Spin conditions in density-matrix bounds: ZrN, (7e, 9o)

The bond length is set to 1.71 Å. H is the Coulomb Hamiltonian of 7 electrons in the 9 natural orbitals of a ²A₁ CASSCF/def2-TZVP (core potential on Zr) solution, with 6 inner orbitals (4 a₁, 1 b₁, 1 b₂) kept full. This finite model is defined by its integrals in double precision, and its lower bounds say nothing about the continuum.

Orbitals (C2v labels; main atomic weights; outer means beyond the valence shells):
1 (a₁): σ; N 2p 57%, Zr 4d 38%
2 (b₁), 3 (b₂): π; N 2p 62%, Zr 4d 37%
4 (a₁): Zr 5sσ
5 (b₁), 6 (b₂): π*; Zr 4d 57%, N 2p 38%
7 (a₁): σ*; Zr 4d 42%, N 2p 39%, non-valence 11%
8 (a₁), 9 (a₂): outer N dδ

The determinant Φ with occupations |222100000⟩ and unpaired spins up lies at −100.8851 hartree. E is H's lowest doublet eigenvalue, in millihartree (mEh) from there, and −E will be called the correlation energy. How much does each way of imposing the spin tighten the lower bound, and can the bounds order the doublet and the quartet of this H?

Energy bounds are rounded outwards (lower ones down, upper ones up). The gaps and percentages that follow come from the printed numbers.

⟨H⟩ is linear in the one- and two-electron density matrices (the moments), so its minimum under conditions that every state obeys is a lower bound, here certified in interval arithmetic. The minimizing moments are called the optimum. With annihilators a, occupations n = a†a and their total N, ⟨B†B⟩ ≥ 0 for any linear combination B of monomials aa (D), a†a† (Q) or a†a (G). For aaa (T1) or a†aa (T2), the three-electron terms cancel in ⟨B†B + BB†⟩ ≥ 0. T2′ is ⟨B†B + CC†⟩ ≥ 0, where C is of type a†aa and B adds single annihilators to it.

Full CI (1,536 ²A₁ functions) gives a state Ψ with the leading weights |222100000⟩ 0.907, |112110100⟩ 0.016, |121101100⟩ 0.016, |211111000⟩ 0.015, |202120000⟩ 0.012, |220102000⟩ 0.012 and occupations 1.937, 1.933, 1.933, 1.000, 0.064, 0.064, 0.062, 0.004, 0.004. Ψ proves E ≤ −156.941 and is numerically exact, so a lower bound's gap to that is its own slack. The lowest quartet (⁴A₁, led by |221101000⟩ 0.439, |212110000⟩ 0.439) is at most 108.772 and the lowest sextet (⁶A₁, led by |211111000⟩ 0.811, |112110100⟩ 0.076) is at most 386.1.

With only ⟨X(N − 7)⟩ = 0, for X = 1 or a†a, every spin is admitted. ⟨X(S_z − 1/2)⟩ = 0 admits every S ≥ 1/2. ⟨S²⟩ = 3/4 can also be put on spin-averaged moments. One can also fix ⟨S²⟩ together with any S_z of the doublet. In the top component, S_z = 1/2, which is Ψ's and has 4 ↑ and 3 ↓ electrons, ⟨S₋S₊⟩ = 3/4 − 1/2×3/2 = 0, so ⟨XS₊⟩ = 0 as well.

Lower bounds on E, with gaps over the correlation energy (– was not run):
imposed | moments | DQG | DQG+T1 | DQG+T1+T2′ | seconds | ⟨S²⟩ at DQG
no spin | 498 | −166.58 (6.1%) | −164.95 (5.1%) | −158.368 (0.91%) | 0.1/0.4/3.2 | 0.78
S², averaged | 498 | −166.54 (6.1%) | −164.84 (5.0%) | −158.368 (0.91%) | 0.1/0.4/3.3 | 0.75
S_z = 1/2 alone | 1,279 | −165.19 (5.3%) | −164.04 (4.5%) | – | 1.3/2.5 | 0.75
S², S_z = 1/2, S₊ | 1,279 | −165.09 (5.2%) | −163.96 (4.5%) | −158.286 (0.86%) | 1.3/2.6/18 | 0.75

The top component closes 15% of the averaged DQG gap.

Even in the top component, the DQG optimum violates T1, for example on orbitals 1 [σ], 5 [π*] and 7 [σ*]. For B = a₇↑a₅↑a₁↑ (braces are anticommutators), {B†, B} = n₁↑n₅↑n₇↑ + (1−n₁↑)(1−n₅↑)(1−n₇↑) = 1 − n₁↑ − n₅↑ − n₇↑ + n₁↑n₅↑ + n₁↑n₇↑ + n₅↑n₇↑ has the mean 0.0007 in Ψ, but −0.0011 in that optimum. Alone, this inequality gains next to nothing.

There too, the DQG optimum violates T2, for example on orbitals 1 [σ], 2 [π], 5 [π*] and 7 [σ*]. Take B₁ = a†₁↓a₅↓a₁↑ and B₂ = a†₂↑a₇↑a₁↑.
rounded mean of | Ψ | DQG
{B₁†, B₁} = n₁↑(1−n₁↓)n₅↓ + (1−n₁↑)n₁↓(1−n₅↓) = n₁↓ − n₁↑n₁↓ + n₁↑n₅↓ − n₁↓n₅↓ | 0.0153 | 0.0165
{B₂†, B₂} = n₁↑(1−n₂↑)n₇↑ + (1−n₁↑)n₂↑(1−n₇↑) | 0.0020 | −0.0004
{B₁†, B₂} = −[n₁↑ + (1−n₁↑)]a†₂↑a†₅↓a₇↑a₁↓ = −a†₂↑a†₅↓a₇↑a₁↓ | 0.0017 | 0.0045
The last column's −0.0004 for B₂ is already impossible, and the cross term makes it worse. For B = B₁ − 3B₂, ⟨B†B + BB†⟩ = 0.0165 − 9×0.0004 − 6×0.0045 = −0.0141, against 0.0231 in Ψ. Alone, this 2×2 block gains next to nothing.

With averaged moments, the DQG optimum violates T1, for example on orbitals 2 [π], 4 [Zr 5sσ] and 5 [π*]. Take B₁ = a₅↓a₄↑a₂↑ and B₂ = a₅↑a₄↓a₂↑.
rounded mean of | averaged Ψ | DQG
{B₁†, B₁} = n₂↑n₄↑n₅↓ + (1−n₂↑)(1−n₄↑)(1−n₅↓) = 1 − n₂↑ − n₄↑ − n₅↓ + n₂↑n₄↑ + n₂↑n₅↓ + n₄↑n₅↓ | 0.017 | 0.007
{B₂†, B₂} = n₂↑n₄↓n₅↑ + (1−n₂↑)(1−n₄↓)(1−n₅↑) | 0.003 | 0.002
{B₁†, B₂} = [n₂↑ + (1−n₂↑)]a†₄↑a†₅↓a₅↑a₄↓ = a†₄↑a†₅↓a₅↑a₄↓ | 0.000 | 0.011
In the last column the cross term's size exceeds the Cauchy–Schwarz limit √(0.007×0.002) = 0.004. For B = B₁ − B₂, ⟨B†B + BB†⟩ = 0.007 + 0.002 − 2×0.011 = −0.013, against 0.020 in the averaged Ψ.

The quartet is bounded with averaged moments and ⟨S²⟩ = 15/4. With the top component's bounds and the two trial energies, that encloses its height above the doublet.
conditions | quartet ≥ | at least | at most
DQG | −18.7 | −18.7 − (−156.941) = 138.241 | 108.772 − (−165.09) = 273.862
DQG+T1 | 1.0 | 1.0 − (−156.941) = 157.941 | 108.772 − (−163.96) = 272.732
DQG+T1+T2′ | 4.7 | 4.7 − (−156.941) = 161.641 | 108.772 − (−158.286) = 267.058
DQG proves that the doublet is the lower of the two in these orbitals, and the last rung pins the splitting to a width of 105.417, or 40% of the trial energies' difference.